Which rows of the Q and G conditions a lower bound can do without

Example 1: NiF (doublet), in 6-31G*

NiF. Its nuclei are fixed at these points, in Å:
Ni 0 0 −0.421
F 0 0 1.309
We keep 17 electrons in 38 localized ROHF/6-31G* orbitals of the doublet, and freeze 20 core electrons. Filled in Hartree–Fock: 1 = dyz(Ni), 2 = dxz(Ni), 3 = dxy(Ni), 4 = dx²−y²(Ni), 5 = s(F), 6 = pz(F), 7 = px(F), 8 = py(F). Half filled: 9 = s(Ni). Empty: 10 = dz²(Ni). Outer (empty, and beyond the valence shells): 11–29 = s, px, py, pz, px′, py′, pz′, dxy, dyz, dz², dxz, dx²−y², f−3, f−2, f−1, f+0, f+1, f+2, f+3 on Ni; 30–38 = s, px, py, pz, dxy, dyz, dz², dxz, dx²−y² on F.

H is the Hamiltonian in these orbitals, defined by its integrals rounded to doubles, and E₀ is its lowest doublet energy, in this finite basis and not the continuum. Energies are in millihartree, measured from the Hartree–Fock energy, rounded to −1605.97105 hartree. Hartree–Fock means the solution that our iterations reach, which need not be the lowest. Bounds are proved, rounding errors included, and other numbers are only computed. The bounds are rounded outwards, and the windows between them come from the printed numbers, as do percentages. A solve can stop short of its optimum, usually by under 0.1 millihartree, so two solves of the same program can differ slightly.

A lower bound L comes from a semidefinite program that writes H − L as a sum of squares, plus terms that vanish at this electron number and spin. The P, Q and G conditions supply the squares O†O in which O is a sum of terms a_p a_q (P), of terms a†_p a†_q (Q), or of terms a†_p a_q and a constant (G). We take the state with S_z = S. The dual program minimizes the energy over one- and two-electron density matrices that give the vanishing terms a zero mean and no allowed square a negative one. No real state need have these relaxed density matrices. A square's mean is a quadratic form in its coefficients, so each condition says that this form's matrix has no negative eigenvalue. To write it, we normal-order the terms with respect to Hartree–Fock, and count distinct products of spin-orbital operators as orthonormal.

An upper bound comes from a trial state, for which we try two or more choices of orbitals and starting point, suggested by a rough solve of a larger program that also has squares of cubic operators, and keep the most promising. Apart from the bound, we compute the state's second-order perturbation correction, from a random sample of its terms if there are too many to sum.

A selected-CI trial state of about 2 million determinants in localized orbitals gives E₀ ≤ −441.8, and second-order perturbation theory would lower its energy by 5.4. P, Q and G give E₀ ≥ −563.8, so the window between the bounds is 122.0 wide.

Each of P, Q and G splits into blocks by the spin of O, with a row for each of its orthonormal two-operator terms. The table describes an optimal certificate. A block's weight is the sum of its squared coefficients, its rank counts the orthogonal squares that weigh over 1 millihartree, and its slack is the mean of its squares in the trial state.
block | rows | rank | weight | slack
same-spin P | 1406 | 731 | 84000 | 12.0
opposite-spin P | 1444 | 813 | 84000 | 22.1
same-spin Q | 1406 | 23 | 610 | 2.0
opposite-spin Q | 1444 | 47 | 3200 | 8.8
spin-conserving G | 2888 | 394 | 76000 | 63.7
spin-flip G | 2888 | 310 | 23000 | 13.4

We now remove rows from Q and G, to make the program smaller. We sort the orbitals into classes: c = 4, 10 (most correlated, with an occupation in the trial state more than 0.3 from Hartree–Fock's); f = 1–3, 5–8 (other filled); h = 9 (half filled); e = 11–38 (other empty). The rows c†e of G are the terms a†_p a_q with p in c and q in e, the rows c†e† of Q are the terms a†_p a†_q, and ∗ is any orbital. Each round tries several removals, solves each roughly to find its loss, and keeps the one that loses least per row. We then solve that one accurately, so its bound can differ a little from what the loss suggests. Before solving, we find the rows' weight in the present certificate, and their deletion cost: the mean that the squares would have at the relaxed density matrices, where they now vanish, if we just deleted those terms.

A round's candidates are all such sets of rows, each within one block, that hold over 3.5% of the rows left in Q and G, counting as one any that would remove the same pairs of orbitals from the same block. With P, Q and G alone, we pass over any candidate that has 30% or more of the weight that Q and G began with. If we have more than eight to choose from, we try the four with the lowest value of (deletion cost + 0.01 × weight + 0.3)/rows^1.5, and four others at random. We leave out of the tables any whose solve doesn't converge. We stop after 11 rounds, or sooner if our losses reach half the window of P, Q and G, or if a round has fewer than four removals to compare.

Round 1, with 8626 rows of Q and G. We try 8 of the 26 candidates.
removal | rows | weight | deletion cost
(a) f†e† from same-spin Q | 392 | 23 | 0.87
(b) e†e† from same-spin Q | 756 | 0.6 | 0.59
(c) e†∗† from same-spin Q | 1316 | 24 | 1.6
(d) ∗†∗† from same-spin Q | 1406 | 610 | 0.00
(e) f†e† from opposite-spin Q | 392 | 70 | 2.9
(f) ∗†f from spin-conserving G | 532 | 4200 | 449
(g) e†e from spin-flip G | 1568 | 2200 | 4.6
(h) ∗†e from spin-flip G | 2128 | 22000 | 29.3
Losses (here and below, from the unrounded bounds), smallest first: (b) 0.65, (a) 1.2, (c) 2.0, (g) 4.3, (e) 5.1, (d) 20.5, (h) 22.7, (f) 9500.
We remove (b), which leaves E₀ ≥ −564.5, a window of 122.7.

Round 2, with 7870 rows of Q and G. We try 8 of the 25 candidates.
removal | rows | weight | deletion cost
(a) f†e† from same-spin Q | 392 | 21 | 0.83
(b) e†∗† from same-spin Q | 560 | 22 | 1.0
(c) ∗†∗† from same-spin Q | 650 | 580 | 0.00
(d) e†e from spin-conserving G | 1568 | 12000 | 80.6
(e) ∗†f from spin-conserving G | 532 | 4200 | 449
(f) f†∗ from spin-flip G | 532 | 16000 | 21.9
(g) e†f from spin-flip G | 392 | 18 | 16.0
(h) e†e from spin-flip G | 1568 | 2200 | 4.6
Losses, smallest first: (a) 1.2, (b) 1.4, (h) 4.3, (g) 11.9, (c) 19.9, (f) 20.2, (d) 6610, (e) 9700.
We remove (b), which leaves E₀ ≥ −565.9, a window of 124.1.

Round 3, with 7310 rows of Q and G. We try 8 of the 21 candidates.
removal | rows | weight | deletion cost
(a) f†e† from opposite-spin Q | 392 | 68 | 2.8
(b) e†∗† from opposite-spin Q | 1344 | 92 | 22.1
(c) e†∗ from spin-conserving G | 2128 | 12000 | 418
(d) ∗†f from spin-conserving G | 532 | 4300 | 454
(e) e†e from spin-flip G | 1568 | 2200 | 4.8
(f) e†∗ from spin-flip G | 2128 | 2300 | 22.2
(g) ∗†e from spin-flip G | 2128 | 22000 | 29.6
(h) ∗†∗ from spin-flip G | 2888 | 23000 | 0.00
Losses, smallest first: (e) 4.3, (a) 4.8, (b) 16.2, (f) 19.6, (g) 22.6, (h) 22.9, (c) 8560, (d) 10500.
We remove (e), which leaves E₀ ≥ −570.1, a window of 128.3.

Round 4, with 5742 rows of Q and G. We try 8 of the 20 candidates.
removal | rows | weight | deletion cost
(a) f†e† from opposite-spin Q | 392 | 110 | 3.2
(b) f†∗† from opposite-spin Q | 483 | 2900 | 19.0
(c) e†e† from opposite-spin Q | 784 | 17 | 16.7
(d) e†∗† from opposite-spin Q | 1344 | 130 | 23.2
(e) ∗†∗† from opposite-spin Q | 1444 | 3200 | 0.00
(f) f†e from spin-flip G | 392 | 14000 | 21.1
(g) ∗†f from spin-flip G | 532 | 210 | 20.5
(h) ∗†e from spin-flip G | 560 | 19000 | 26.4
Losses, smallest first: (a) 5.3, (c) 11.8, (g) 14.6, (f) 17.0, (d) 17.3, (h) 18.3, (b) 69.1, (e) 70.5.
We remove (d), which leaves E₀ ≥ −587.5, a window of 145.7.

Round 5, with 4398 rows of Q and G. We try 8 of the 15 candidates.
removal | rows | weight | deletion cost
(a) e†f from spin-conserving G | 392 | 300 | 277
(b) e†e from spin-conserving G | 1568 | 14000 | 92.6
(c) f†e from spin-flip G | 392 | 15000 | 26.2
(d) f†∗ from spin-flip G | 532 | 15000 | 24.8
(e) e†f from spin-flip G | 392 | 23 | 21.1
(f) e†∗ from spin-flip G | 560 | 31 | 25.4
(g) ∗†f from spin-flip G | 532 | 180 | 26.1
(h) ∗†∗ from spin-flip G | 1320 | 20000 | 0.00
Losses, smallest first: (e) 14.2, (f) 16.3, (g) 16.9, (c) 18.8, (d) 19.4, (h) 20.3, (a) 1440, (b) 8330.
We remove (h), which leaves E₀ ≥ −607.8, a window of 166.0.

Round 6, with 3078 rows of Q and G. We try 8 of the 12 candidates.
removal | rows | weight | deletion cost
(a) c†e from spin-conserving G | 112 | 16000 | 42.6
(b) c†∗ from spin-conserving G | 152 | 16000 | 179
(c) e†c from spin-conserving G | 112 | 120 | 80.6
(d) e†f from spin-conserving G | 392 | 330 | 302
(e) e†e from spin-conserving G | 1568 | 17000 | 105
(f) e†∗ from spin-conserving G | 2128 | 18000 | 482
(g) ∗†c from spin-conserving G | 152 | 870 | 219
(h) ∗†f from spin-conserving G | 532 | 5300 | 524
Losses, smallest first: (c) 247, (g) 593, (a) 794, (b) 1210, (d) 1580, (e) 9060, (f) 14500, (h) 19400.
We remove (c), which leaves E₀ ≥ −854.4, a window of 412.6.

In all, removing 66% of the rows of Q and G has taken the window from 122.0 to 412.6.

Example 2: Cr(NH)H₂⁺ with its Cr–H5 bond stretched to 3.65 Å (doublet), in 6-31G*

The definitions and methods carry over from above, with every symbol now referring to this example.

Cr(NH)H₂⁺, trigonal planar at the metal, with its Cr–H5 bond stretched from 1.65 to 3.65 Å. Its nuclei are fixed at these points, in Å:
Cr −0.059 −0.339 0
N −0.018 1.311 0
H3 0.007 2.33 0
H4 −1.509 −1.128 0
H5 3.055 −2.243 0
We keep 13 electrons in 44 localized ROHF/6-31G* orbitals of the doublet, and freeze 20 core electrons. Filled in Hartree–Fock: 1 = dz²(Cr), 2 = σ(Cr–N), 3 = π(Cr–N), 4 = πz(Cr–N), 5 = σ(Cr–H4), 6 = σ(N–H3). Half filled: 7 = s(H5). Empty: 8 = dxz(Cr), 9 = σ*(Cr–N), 10 = π*(Cr–N), 11 = πz*(Cr–N), 12 = σ*(Cr–H4), 13 = σ*(N–H3). Outer (empty, and beyond the valence shells): 14–32 = s, px, py, pz, px′, py′, pz′, dxy, dyz, dz², dxz, dx²−y², f−3, f−2, f−1, f+0, f+1, f+2, f+3 on Cr; 33–41 = s, px, py, pz, dxy, dyz, dz², dxz, dx²−y² on N; 42 = s on H3; 43 = s on H4; 44 = s on H5.

Energies are in millihartree, measured from the Hartree–Fock energy, rounded to −1098.76848 hartree.

A selected-CI trial state of about 1 million determinants in localized orbitals gives E₀ ≤ −471.4, and second-order perturbation theory would lower its energy by 14.5. P, Q and G give E₀ ≥ −615.0, so the window between the bounds is 143.6 wide.

The table describes an optimal certificate.
block | rows | rank | weight | slack
same-spin P | 1892 | 1236 | 120000 | 11.0
opposite-spin P | 1936 | 1365 | 140000 | 25.8
same-spin Q | 1892 | 2 | 22 | 0.3
opposite-spin Q | 1936 | 14 | 820 | 5.4
spin-conserving G | 3872 | 395 | 67000 | 88.1
spin-flip G | 3872 | 269 | 17000 | 13.0

We now remove rows from Q and G, to make the program smaller. We sort the orbitals into classes: c = 1, 3, 4, 8, 10, 11 (most correlated, with an occupation in the trial state more than 0.3 from Hartree–Fock's); f = 2, 5, 6 (other filled); h = 7 (half filled); e = 9, 12, 13 (other empty valence); o = 14–44 (outer). The rows c†o of G are the terms a†_p a_q with p in c and q in o, the rows c†o† of Q are the terms a†_p a†_q, and ∗ is any orbital.

Round 1, with 11572 rows of Q and G. We try 8 of the 20 candidates.
removal | rows | weight | deletion cost
(a) c†∗† from same-spin Q | 486 | 14 | 0.07
(b) o†o† from same-spin Q | 930 | 0.0 | 0.00
(c) o†∗† from same-spin Q | 1736 | 0.7 | 0.06
(d) ∗†∗† from same-spin Q | 1892 | 22 | 0.00
(e) c†∗† from opposite-spin Q | 492 | 350 | 3.6
(f) ∗†c from spin-conserving G | 528 | 3100 | 171
(g) o†∗ from spin-flip G | 2728 | 2100 | 9.4
(h) ∗†∗ from spin-flip G | 3872 | 17000 | 0.00
Losses (here and below, from the unrounded bounds), smallest first: (b) 0.00, (c) 0.05, (a) 0.15, (d) 0.15, (g) 9.0, (e) 10.7, (h) 17.0, (f) 4540.
We remove (b), which leaves E₀ ≥ −615.0, a window of 143.6.

Round 2, with 10642 rows of Q and G. We try 8 of the 19 candidates.
removal | rows | weight | deletion cost
(a) c†∗† from same-spin Q | 486 | 14 | 0.07
(b) o†∗† from same-spin Q | 806 | 0.7 | 0.06
(c) ∗†∗† from same-spin Q | 962 | 22 | 0.00
(d) o†o† from opposite-spin Q | 961 | 2.7 | 2.7
(e) o†∗† from opposite-spin Q | 1767 | 17 | 6.6
(f) o†o from spin-conserving G | 1922 | 14000 | 26.6
(g) ∗†c from spin-conserving G | 528 | 3100 | 171
(h) ∗†o from spin-flip G | 2728 | 16000 | 15.8
Losses, smallest first: (b) 0.05, (a) 0.16, (c) 0.16, (d) 2.2, (e) 4.7, (h) 13.2, (f) 810, (g) 4540.
We remove (b), which leaves E₀ ≥ −615.1, a window of 143.7.

Round 3, with 9836 rows of Q and G. We try 8 of the 21 candidates.
removal | rows | weight | deletion cost
(a) o†o† from opposite-spin Q | 961 | 2.7 | 2.7
(b) o†∗† from opposite-spin Q | 1767 | 17 | 6.6
(c) ∗†∗† from opposite-spin Q | 1936 | 820 | 0.00
(d) c†∗ from spin-flip G | 528 | 6900 | 10.0
(e) o†c from spin-flip G | 372 | 8.3 | 3.3
(f) o†∗ from spin-flip G | 2728 | 2200 | 9.4
(g) ∗†c from spin-flip G | 528 | 300 | 10.2
(h) ∗†o from spin-flip G | 2728 | 16000 | 15.8
Losses, smallest first: (a) 2.2, (e) 2.9, (b) 4.7, (f) 9.0, (g) 12.1, (c) 12.2, (h) 13.2, (d) 15.1.
We remove (a), which leaves E₀ ≥ −617.3, a window of 145.9.

Round 4, with 8875 rows of Q and G. We try 8 of the 20 candidates.
removal | rows | weight | deletion cost
(a) c†o† from opposite-spin Q | 372 | 2.8 | 1.1
(b) o†∗† from opposite-spin Q | 806 | 9.5 | 2.6
(c) ∗†∗† from opposite-spin Q | 975 | 550 | 0.00
(d) c†o from spin-conserving G | 372 | 25000 | 76.6
(e) o†∗ from spin-conserving G | 2728 | 14000 | 168
(f) c†∗ from spin-flip G | 528 | 6900 | 10.1
(g) o†∗ from spin-flip G | 2728 | 2300 | 10.3
(h) ∗†∗ from spin-flip G | 3872 | 18000 | 0.00
Losses, smallest first: (a) 1.1, (b) 2.4, (g) 9.7, (c) 10.0, (f) 15.9, (h) 18.1, (d) 733, (e) 1760.
We remove (a), which leaves E₀ ≥ −618.5, a window of 147.1.

Round 5, with 8503 rows of Q and G. We try 8 of the 18 candidates.
removal | rows | weight | deletion cost
(a) o†∗† from opposite-spin Q | 434 | 4.7 | 1.2
(b) ∗†∗† from opposite-spin Q | 603 | 430 | 0.00
(c) c†o from spin-conserving G | 372 | 25000 | 77.6
(d) o†∗ from spin-conserving G | 2728 | 14000 | 169
(e) o†o from spin-flip G | 1922 | 2200 | 2.4
(f) o†∗ from spin-flip G | 2728 | 2300 | 10.5
(g) ∗†c from spin-flip G | 528 | 350 | 10.8
(h) ∗†∗ from spin-flip G | 3872 | 18000 | 0.00
Losses, smallest first: (a) 1.3, (e) 2.7, (b) 8.9, (f) 9.8, (g) 13.8, (h) 18.9, (c) 740, (d) 1770.
We remove (e), which leaves E₀ ≥ −621.2, a window of 149.8.

Round 6, with 6581 rows of Q and G. We try 8 of the 27 candidates.
removal | rows | weight | deletion cost
(a) f†∗† from opposite-spin Q | 255 | 290 | 4.3
(b) o†∗† from opposite-spin Q | 434 | 4.6 | 1.1
(c) ∗†∗† from opposite-spin Q | 603 | 420 | 0.00
(d) f†∗ from spin-conserving G | 264 | 21000 | 177
(e) f†∗ from spin-flip G | 264 | 6800 | 18.8
(f) e†∗ from spin-flip G | 264 | 710 | 9.1
(g) o†c from spin-flip G | 372 | 7.9 | 3.5
(h) o†∗ from spin-flip G | 806 | 30 | 9.5
Losses, smallest first: (b) 1.3, (g) 3.9, (f) 6.3, (h) 7.1, (a) 7.7, (c) 8.8, (e) 12.5, (d) 1980.
We remove (b), which leaves E₀ ≥ −622.5, a window of 151.1.

Round 7, with 6147 rows of Q and G. We try 8 of the 23 candidates.
removal | rows | weight | deletion cost
(a) e†∗ from spin-conserving G | 264 | 5000 | 116
(b) o†∗ from spin-conserving G | 2728 | 14000 | 172
(c) ∗†c from spin-conserving G | 528 | 3200 | 178
(d) o†c from spin-flip G | 372 | 8.0 | 3.5
(e) o†∗ from spin-flip G | 806 | 31 | 9.5
(f) ∗†c from spin-flip G | 528 | 340 | 12.6
(g) ∗†e from spin-flip G | 264 | 570 | 9.1
(h) ∗†∗ from spin-flip G | 1950 | 14000 | 0.00
Losses, smallest first: (d) 3.9, (e) 7.2, (g) 7.2, (f) 13.4, (h) 16.7, (a) 2070, (b) 2180, (c) 4800.
We remove (h), which leaves E₀ ≥ −639.2, a window of 167.8.

Round 8, with 4197 rows of Q and G. We try 8 of the 18 candidates.
removal | rows | weight | deletion cost
(a) ∗†∗† from same-spin Q | 156 | 30 | 0.00
(b) ∗†∗† from opposite-spin Q | 169 | 510 | 0.00
(c) e†∗ from spin-conserving G | 264 | 5900 | 127
(d) o†f from spin-conserving G | 186 | 56 | 51.9
(e) o†o from spin-conserving G | 1922 | 16000 | 31.8
(f) o†∗ from spin-conserving G | 2728 | 17000 | 185
(g) ∗†c from spin-conserving G | 528 | 3400 | 185
(h) ∗†e from spin-conserving G | 264 | 3100 | 98.3
Losses, smallest first: (a) 0.14, (b) 11.3, (d) 107, (e) 1330, (h) 2070, (c) 2300, (f) 2580, (g) 5580.
We remove (a), which leaves E₀ ≥ −639.3, a window of 167.9.

Round 9, with 4041 rows of Q and G. We try 8 of the 17 candidates.
removal | rows | weight | deletion cost
(a) ∗†∗† from opposite-spin Q | 169 | 520 | 0.00
(b) e†∗ from spin-conserving G | 264 | 5900 | 127
(c) o†c from spin-conserving G | 372 | 240 | 96.1
(d) o†e from spin-conserving G | 186 | 230 | 11.7
(e) o†o from spin-conserving G | 1922 | 16000 | 32.0
(f) o†∗ from spin-conserving G | 2728 | 17000 | 185
(g) ∗†f from spin-conserving G | 264 | 1800 | 212
(h) ∗†e from spin-conserving G | 264 | 3100 | 98.3
Losses, smallest first: (a) 12.0, (d) 27.8, (c) 293, (e) 1330, (h) 2360, (f) 2580, (b) 2620, (g) 2670.
We remove (a), which leaves E₀ ≥ −651.3, a window of 179.9.

Round 10, with 3872 rows of Q and G. We try 8 of the 16 candidates.
removal | rows | weight | deletion cost
(a) f†∗ from spin-conserving G | 264 | 25000 | 199
(b) e†o from spin-conserving G | 186 | 5700 | 12.1
(c) o†c from spin-conserving G | 372 | 230 | 94.9
(d) o†f from spin-conserving G | 186 | 53 | 48.8
(e) o†e from spin-conserving G | 186 | 250 | 12.4
(f) o†o from spin-conserving G | 1922 | 17000 | 30.8
(g) o†∗ from spin-conserving G | 2728 | 18000 | 177
(h) ∗†c from spin-conserving G | 528 | 3700 | 206
Losses, smallest first: (e) 26.3, (b) 93.7, (d) 101, (c) 284, (f) 1330, (g) 2570, (h) 10600, (a) 11700.
We remove (e), which leaves E₀ ≥ −677.6, a window of 206.2.

Round 11, with 3686 rows of Q and G. We try 8 of the 14 candidates.
removal | rows | weight | deletion cost
(a) c†o from spin-conserving G | 372 | 24000 | 69.5
(b) f†o from spin-conserving G | 186 | 17000 | 39.5
(c) f†∗ from spin-conserving G | 264 | 22000 | 208
(d) o†c from spin-conserving G | 372 | 240 | 98.7
(e) o†f from spin-conserving G | 186 | 56 | 50.6
(f) o†o from spin-conserving G | 1922 | 22000 | 35.9
(g) o†∗ from spin-conserving G | 2542 | 22000 | 178
(h) ∗†f from spin-conserving G | 264 | 1900 | 223
Losses, smallest first: (e) 110, (d) 296, (b) 454, (a) 879, (f) 1410, (g) 2540, (h) 8700, (c) 11700.
We remove (e), which leaves E₀ ≥ −787.5, a window of 316.1.

In all, removing 70% of the rows of Q and G has taken the window from 143.6 to 316.1.

Example 3: the germyl radical with the three bonds at Ge each 24° out of plane, in cc-pVDZ

The definitions and methods carry over from above, with every symbol now referring to this example.

The germyl radical (GeH₃, SMILES [GeH3]), with the three bonds at Ge each 24° out of plane. Its nuclei are fixed at these points, in Å:
Ge 0 −0.054 0
H2 0.704 0.573 −1.219
H3 −1.408 0.573 0
H4 0.704 0.573 1.219
We keep 7 electrons in 28 localized ROHF/cc-pVDZ orbitals of the doublet, and freeze 28 core electrons. Filled in Hartree–Fock: 1 = σ(Ge–H2), 2 = σ(Ge–H3), 3 = σ(Ge–H4). Half filled: 4 = sp(Ge). Empty: 5 = σ*(Ge–H2), 6 = σ*(Ge–H3), 7 = σ*(Ge–H4). Outer (empty, and beyond the valence shells): 8–16 = s, px, py, pz, dxy, dyz, dz², dxz, dx²−y² on Ge; 17–20 = s, px, py, pz on H2; 21–24 = s, px, py, pz on H3; 25–28 = s, px, py, pz on H4.

Energies are in millihartree, measured from the Hartree–Fock energy, rounded to −2077.02938 hartree.

The T2′ condition supplies (C + u)†(C + u) + (C + v)(C + v)†, whose three-body parts cancel. Here C is a sum of cubic terms a†_p a_q a_r, and u and v are sums of single annihilators. We take the state with S_z = S, and use the terms of T2′ that change S_z by ½.

A selected-CI trial state of about 500,000 determinants in localized orbitals gives E₀ ≤ −120.3, and second-order perturbation theory would lower its energy by 0.34. P, Q and G give E₀ ≥ −138.1, so the window between the bounds is 17.8 wide.

We also impose T2′ on the 3430 index triples pqr with at most one outer index, and keep it throughout this search. Then E₀ ≥ −126.0, a window of 5.7.

The table describes an optimal certificate, apart from its T2′ squares. With T2′, the ranks can depend on how many squares our solver starts with, and need not be what the optimum requires.
block | rows | rank | weight | slack
same-spin P | 756 | 536 | 39000 | 0.3
opposite-spin P | 784 | 553 | 49000 | 0.6
same-spin Q | 756 | 0 | under 1 | 0.0
opposite-spin Q | 784 | 3 | 560 | 0.4
spin-conserving G | 1568 | 95 | 16000 | 1.8
spin-flip G | 1568 | 71 | 3200 | 0.1

We now remove rows from Q and G, to make the program smaller. We sort the orbitals into classes: f = 1–3 (filled); h = 4 (half filled); e = 5–7 (empty valence); o = 8–28 (outer). The rows f†o of G are the terms a†_p a_q with p in f and q in o, the rows f†o† of Q are the terms a†_p a†_q, and ∗ is any orbital.

Round 1, with 4676 rows of Q and G. We try 8 of the 22 candidates.
removal | rows | weight | deletion cost
(a) o†o† from same-spin Q | 420 | 0.0 | 0.00
(b) o†∗† from same-spin Q | 714 | 0.0 | 0.00
(c) ∗†∗† from same-spin Q | 756 | 0.0 | 0.00
(d) o†o† from opposite-spin Q | 441 | 2.9 | 2.9
(e) ∗†e from spin-conserving G | 168 | 880 | 12.3
(f) ∗†o from spin-conserving G | 1176 | 15000 | 22.3
(g) e†∗ from spin-flip G | 168 | 270 | 0.52
(h) o†∗ from spin-flip G | 1176 | 380 | 0.97
Losses (here and below, from the unrounded bounds), smallest first: (c) 0.00, (a) 0.00, (b) 0.00, (h) 0.02, (g) 0.03, (d) 0.69, (e) 4.8, (f) 9.1.
We remove (c), which leaves E₀ ≥ −126.0, a window of 5.7.

Round 2, with 3920 rows of Q and G. We try 8 of the 21 candidates.
removal | rows | weight | deletion cost
(a) o†o† from opposite-spin Q | 441 | 2.9 | 2.9
(b) o†∗† from opposite-spin Q | 735 | 5.6 | 4.1
(c) ∗†∗† from opposite-spin Q | 784 | 560 | 0.00
(d) o†o from spin-conserving G | 882 | 3400 | 5.0
(e) o†∗ from spin-conserving G | 1176 | 3400 | 22.0
(f) o†o from spin-flip G | 882 | 330 | 0.08
(g) o†∗ from spin-flip G | 1176 | 330 | 0.90
(h) ∗†e from spin-flip G | 168 | 28 | 0.23
Losses, smallest first: (h) 0.01, (g) 0.04, (f) 0.04, (a) 0.70, (b) 0.70, (c) 0.71, (d) 8.1, (e) 9.1.
We remove (g), which leaves E₀ ≥ −126.0, a window of 5.7.

Round 3, with 2744 rows of Q and G. We try 8 of the 25 candidates.
removal | rows | weight | deletion cost
(a) f†o from spin-conserving G | 126 | 8100 | 11.9
(b) f†∗ from spin-conserving G | 168 | 9200 | 36.0
(c) e†∗ from spin-conserving G | 168 | 1800 | 18.1
(d) ∗†e from spin-conserving G | 168 | 890 | 12.4
(e) e†o from spin-flip G | 126 | 0.6 | 0.00
(f) e†∗ from spin-flip G | 168 | 0.6 | 0.01
(g) ∗†o from spin-flip G | 294 | 36 | 0.00
(h) ∗†∗ from spin-flip G | 392 | 38 | 0.00
Losses, smallest first: (h) 0.00, (e) 0.00, (f) 0.00, (g) 0.00, (a) 4.5, (d) 4.8, (c) 7.1, (b) 9.2.
We remove (h), which leaves E₀ ≥ −126.0, a window of 5.7.

Round 4, with 2352 rows of Q and G. We try 8 of the 19 candidates.
removal | rows | weight | deletion cost
(a) f†o† from opposite-spin Q | 126 | 1.4 | 0.03
(b) e†o† from opposite-spin Q | 126 | 1.0 | 0.94
(c) o†o† from opposite-spin Q | 441 | 2.9 | 2.9
(d) o†∗† from opposite-spin Q | 735 | 5.7 | 4.1
(e) ∗†∗† from opposite-spin Q | 784 | 560 | 0.00
(f) f†o from spin-conserving G | 126 | 8000 | 11.9
(g) o†e from spin-conserving G | 126 | 60 | 0.85
(h) ∗†e from spin-conserving G | 168 | 890 | 12.3
Losses, smallest first: (a) 0.04, (g) 0.54, (b) 0.59, (c) 0.78, (d) 0.78, (e) 0.78, (f) 4.5, (h) 4.8.
We remove (a), which leaves E₀ ≥ −126.0, a window of 5.7.

Round 5, with 2226 rows of Q and G. We try 8 of the 17 candidates.
removal | rows | weight | deletion cost
(a) e†o† from opposite-spin Q | 126 | 0.9 | 0.92
(b) o†o† from opposite-spin Q | 441 | 2.9 | 2.9
(c) o†∗† from opposite-spin Q | 609 | 4.3 | 4.0
(d) ∗†∗† from opposite-spin Q | 658 | 550 | 0.00
(e) o†f from spin-conserving G | 126 | 14 | 13.8
(f) ∗†f from spin-conserving G | 168 | 440 | 37.4
(g) ∗†e from spin-conserving G | 168 | 890 | 12.4
(h) ∗†o from spin-conserving G | 1176 | 14000 | 21.7
Losses, smallest first: (a) 0.57, (d) 0.74, (b) 0.74, (c) 0.74, (e) 4.5, (g) 4.8, (f) 9.0, (h) 9.4.
We remove (d), which leaves E₀ ≥ −126.8, a window of 6.5.

Round 6, with 1568 rows of Q and G. We try 8 of the 14 candidates.
removal | rows | weight | deletion cost
(a) f†o from spin-conserving G | 126 | 7700 | 11.3
(b) e†o from spin-conserving G | 126 | 1700 | 2.6
(c) o†f from spin-conserving G | 126 | 14 | 13.4
(d) o†e from spin-conserving G | 126 | 59 | 0.83
(e) o†o from spin-conserving G | 882 | 3700 | 6.0
(f) o†∗ from spin-conserving G | 1176 | 3800 | 22.3
(g) ∗†o from spin-conserving G | 1176 | 14000 | 22.2
(h) ∗†∗ from spin-conserving G | 1568 | 16000 | 0.09
Losses, smallest first: (d) 0.53, (b) 3.0, (a) 4.6, (c) 4.6, (e) 10.1, (f) 11.3, (g) 11.4, (h) 11.4.
We remove (d), which leaves E₀ ≥ −127.3, a window of 7.0.

Round 7, with 1442 rows of Q and G. We try 8 of the 12 candidates.
removal | rows | weight | deletion cost
(a) f†o from spin-conserving G | 126 | 7000 | 10.6
(b) h†∗ from spin-conserving G | 56 | 720 | 2.8
(c) e†o from spin-conserving G | 126 | 1200 | 2.4
(d) o†o from spin-conserving G | 882 | 3100 | 6.0
(e) o†∗ from spin-conserving G | 1050 | 3100 | 20.5
(f) ∗†f from spin-conserving G | 168 | 550 | 38.9
(g) ∗†o from spin-conserving G | 1176 | 12000 | 20.8
(h) ∗†∗ from spin-conserving G | 1442 | 14000 | 0.09
Losses, smallest first: (b) 3.0, (c) 3.4, (a) 4.4, (d) 9.8, (f) 10.3, (e) 10.8, (h) 10.9, (g) 10.9.
We remove (h), which leaves E₀ ≥ −138.2, a window of 17.9.

In all, removing 100% of the rows of Q and G has taken the window from 5.7 to 17.9.